One electron on the bare nuclei of C₄H₃FO (SMILES C=C=CC(=O)F)

The 9 nuclei of C₄H₃FO are fixed by this idealized Z-matrix, in bohr and degrees:
C1
C2 C1 2.45
C3 C2 2.45 C1 180
C4 C3 2.75 C2 122
O5 C4 2.3 C3 123 C2 180
F6 C4 2.55 C3 119 C2 0
H7 C1 2.05 C2 121 C4 180
H8 C1 2.05 C2 121 H7 180
H9 C3 2.05 C2 122 C4 180
One nonrelativistic electron in ℝ³ has H = −½Δ − Σ Zᵢ/rᵢ in atomic units. We enclose the deepest levels of this ion, C₄H₃FO⁴³⁺.

Bounds are rounded outwards (lower ones down, upper ones up). Percentages come from the printed numbers.

Near a nucleus Z, the other 8 attract by Φ + U₁ + U₂ + …, where the multipole Uₗ has the angular mean square (Mₗrˡ)²/(2l+1), so M₁ is the field. Its 1s level should be near e = −Z²/2 − Φ. Distances are shown rounded, but all sums use them unrounded.
C1: Φ = 6/2.45 + 6/4.9 + 6/6.77 + 8/8.98 + 9/6.86 + 2×1/2.05 + 1/6.23 ≈ 7.899, so e ≈ −25.899. The fields, 1.0 from C2, 0.25 from C3, 0.24 from H7, 0.24 from H8 and 4 more, combine to M₁ = 1.40; M₂ = 0.502 and M₃ = 0.242.
C2: Φ = 2×6/2.45 + 6/4.55 + 8/6.64 + 9/5.29 + 2×1/3.92 + 1/3.94 ≈ 9.887, so e ≈ −27.887. The fields, 1.0 from C1, 1.0 from C3, 0.32 from F6, 0.29 from C4 and 4 more, combine to M₁ = 0.698; M₂ = 0.912 and M₃ = 0.020.
C3: Φ = 6/4.9 + 6/2.45 + 6/2.75 + 8/4.44 + 9/4.57 + 2×1/6.21 + 1/2.05 ≈ 10.436, so e ≈ −28.436. The fields, 1.0 from C2, 0.79 from C4, 0.43 from F6, 0.41 from O5 and 4 more, combine to M₁ = 1.18; M₂ = 0.605 and M₃ = 0.279.
C4: Φ = 6/6.77 + 6/4.55 + 6/2.75 + 8/2.3 + 9/2.55 + 1/8.47 + 1/7.44 + 1/4.09 ≈ 11.891, so e ≈ −29.891. The fields, 1.5 from O5, 1.4 from F6, 0.79 from C3, 0.29 from C2 and 4 more, combine to M₁ = 0.303; M₂ = 0.836 and M₃ = 0.484.
O5: Φ = 6/8.98 + 6/6.64 + 6/4.44 + 6/2.3 + 9/4.16 + 1/10.6 + 1/9.73 + 1/4.90 ≈ 8.096, so e ≈ −40.096. The fields, 1.1 from C4, 0.52 from F6, 0.30 from C3, 0.14 from C2 and 4 more, combine to M₁ = 2.07; M₂ = 0.633 and M₃ = 0.229.
F6: Φ = 6/6.86 + 6/5.29 + 6/4.57 + 6/2.55 + 8/4.16 + 1/8.84 + 1/6.78 + 1/6.36 ≈ 8.017, so e ≈ −48.517. The fields, 0.92 from C4, 0.46 from O5, 0.29 from C3, 0.21 from C2 and 4 more, combine to M₁ = 1.76; M₂ = 0.466 and M₃ = 0.154.

Cutting space into disjoint balls and their exterior, with Neumann conditions, lowers every level. For a nucleus alone in a ball of radius d, the slopes of hydrogen's regular s and p solutions at Zd give floors, in units of Z²: F (d = 1.1) has its first two levels above −0.501×81 and −0.142×81; O (d = 1) has its first two levels above −0.501×64 and −0.159×64; C (d = 0.8) has its first two levels above −0.509×36 and −0.193×36; H (d = 0.6) has no level under −2.557. In C4's ball the others attract by at most Σ Z/(distance − 0.8) ≈ 6/5.97 + 6/3.75 + 6/1.95 + 8/1.5 + 9/1.75 + 1/7.67 + 1/6.64 + 1/3.29, which rounds up to 16.8. The exterior's potential is harmonic, so it is lowest on some ball's surface. For each ball, here are that attraction, the floors under its first two levels, and the floor under the potential on its surface.
ball | others | first | second | surface
C1 | 10.4 | −28.8 | −17.4 | −17.9
C2 | 13.3 | −31.7 | −20.3 | −20.8
C3 | 14.0 | −32.4 | −21.0 | −21.5
C4 | 16.8 | −35.2 | −23.8 | −24.3
O5 | 11.5 | −43.6 | −21.7 | −19.5
F6 | 11.5 | −52.1 | −23.1 | −19.7
H9 (the worst H) | 12.5 | −15.1 | – | −14.2
So at most 6 levels lie under ρ = −24.3, set by C4's surface, and the ground energy is at least −52.1, against −968 for the united atom.

With that count, Temple's lower bound lies about σ²/(−24.3 − e) under the energy of a trial function with variance σ². A plain 1s has σ² ≈ M₁²/Z² + 9M₂²/2Z⁴ + 45M₃²/Z⁶. The factor 1 + Σ Uₗ(1/(lZ²) + r/((l+1)Z)), over l ≤ L, cancels those multipoles and gains about 9M₁²/4Z⁴ + 15M₂²/2Z⁶ + 525M₃²/8Z⁸.
C1: σ² ≈ 1.40²/36 + 0.502²/288 + 0.242²/1037 ≈ 0.055, and with every remainder bounded it is at most 0.057, costing 0.057/1.60 = 0.036. Polarizing gains 0.0034 + 4.1×10⁻⁵ + 2.3×10⁻⁶, and leaves σ² ≤ 0.0015, 0.00023, 0.00014 for L = 1, 2, 3.
C2: σ² ≈ 0.698²/36 + 0.912²/288 + 0.020²/1037 ≈ 0.016, and with every remainder bounded it is at most 0.017, costing 0.017/3.59 = 0.0047. Polarizing gains 0.00085 + 0.00013 + 1.6×10⁻⁸, and leaves σ² ≤ 0.0031, 4.0×10⁻⁵, 3.9×10⁻⁵ for L = 1, 2, 3.
C3: σ² ≈ 1.18²/36 + 0.605²/288 + 0.279²/1037 ≈ 0.040, and with every remainder bounded it is at most 0.041, costing 0.041/4.14 = 0.0099. Polarizing gains 0.0024 + 5.9×10⁻⁵ + 3.0×10⁻⁶, and leaves σ² ≤ 0.0015, 0.00017, 6.7×10⁻⁵ for L = 1, 2, 3.
C4: σ² ≈ 0.303²/36 + 0.836²/288 + 0.484²/1037 ≈ 0.0052, and with every remainder bounded it is at most 0.0055, costing 0.0055/5.59 = 0.00098. Polarizing gains 0.00016 + 0.00011 + 9.2×10⁻⁶, and leaves σ² ≤ 0.0029, 0.00031, 3.4×10⁻⁵ for L = 1, 2, 3.
O5: σ² ≈ 2.07²/64 + 0.633²/910 + 0.229²/5825 ≈ 0.067, and with every remainder bounded it is at most 0.068, costing 0.068/15.8 = 0.0043. Polarizing gains 0.0024 + 1.1×10⁻⁵ + 2.1×10⁻⁷, and leaves σ² ≤ 0.00068, 6.0×10⁻⁵, 4.6×10⁻⁵ for L = 1, 2, 3.
F6: σ² ≈ 1.76²/81 + 0.466²/1458 + 0.154²/11810 ≈ 0.038, and with every remainder bounded it is at most 0.039, costing 0.039/24.2 = 0.0016. Polarizing gains 0.0011 + 3.1×10⁻⁶ + 3.6×10⁻⁸, and leaves σ² ≤ 0.00021, 1.2×10⁻⁵, 8.6×10⁻⁶ for L = 1, 2, 3.

Lehmann's method treats the 6 functions together: if (H−λ)(H−ρ) is negative on the span of m of them, m levels lie between λ and ρ. Terms between sites are bounded by Cauchy–Schwarz. This and Ritz's upper bounds take 0.7 s of interval arithmetic. The table has each level's enclosure without polarization, its widths before rounding as L grows, and the best enclosure.
level | near | L=0 | widths at L=1, 2, 3 | best | width/Φ
1 | F6 | [−48.5191, −48.5174] | 8×10⁻⁶, 4×10⁻⁷, 3×10⁻⁷ | [−48.5184997, −48.5184993] | 5×10⁻⁶%
2 | O5 | [−40.1002, −40.0958] | 4×10⁻⁵, 3×10⁻⁶, 3×10⁻⁶ | [−40.098200, −40.098197] | 4×10⁻⁵%
3 | C4 | [−29.89237, −29.89138] | 0.0005, 6×10⁻⁵, 8×10⁻⁶ | [−29.891679, −29.891670] | 8×10⁻⁵%
4 | C3 | [−28.4459, −28.4359] | 0.0004, 4×10⁻⁵, 2×10⁻⁵ | [−28.43852, −28.43849] | 0.0003%
5 | C2 | [−27.8913, −27.8866] | 0.0009, 1×10⁻⁵, 1×10⁻⁵ | [−27.88762, −27.88760] | 0.0002%
6 | C1 | [−25.935, −25.899] | 0.0009, 0.0001, 8×10⁻⁵ | [−25.90262, −25.90252] | 0.001%

The C levels spread over at least 3.98, from C4 up to C1. To more digits C1's e is in [−25.8990377, −25.8990376], so level 6 lies between 0.00348 and 0.00359 below it. The balls' −52.1 was 7.4% too low.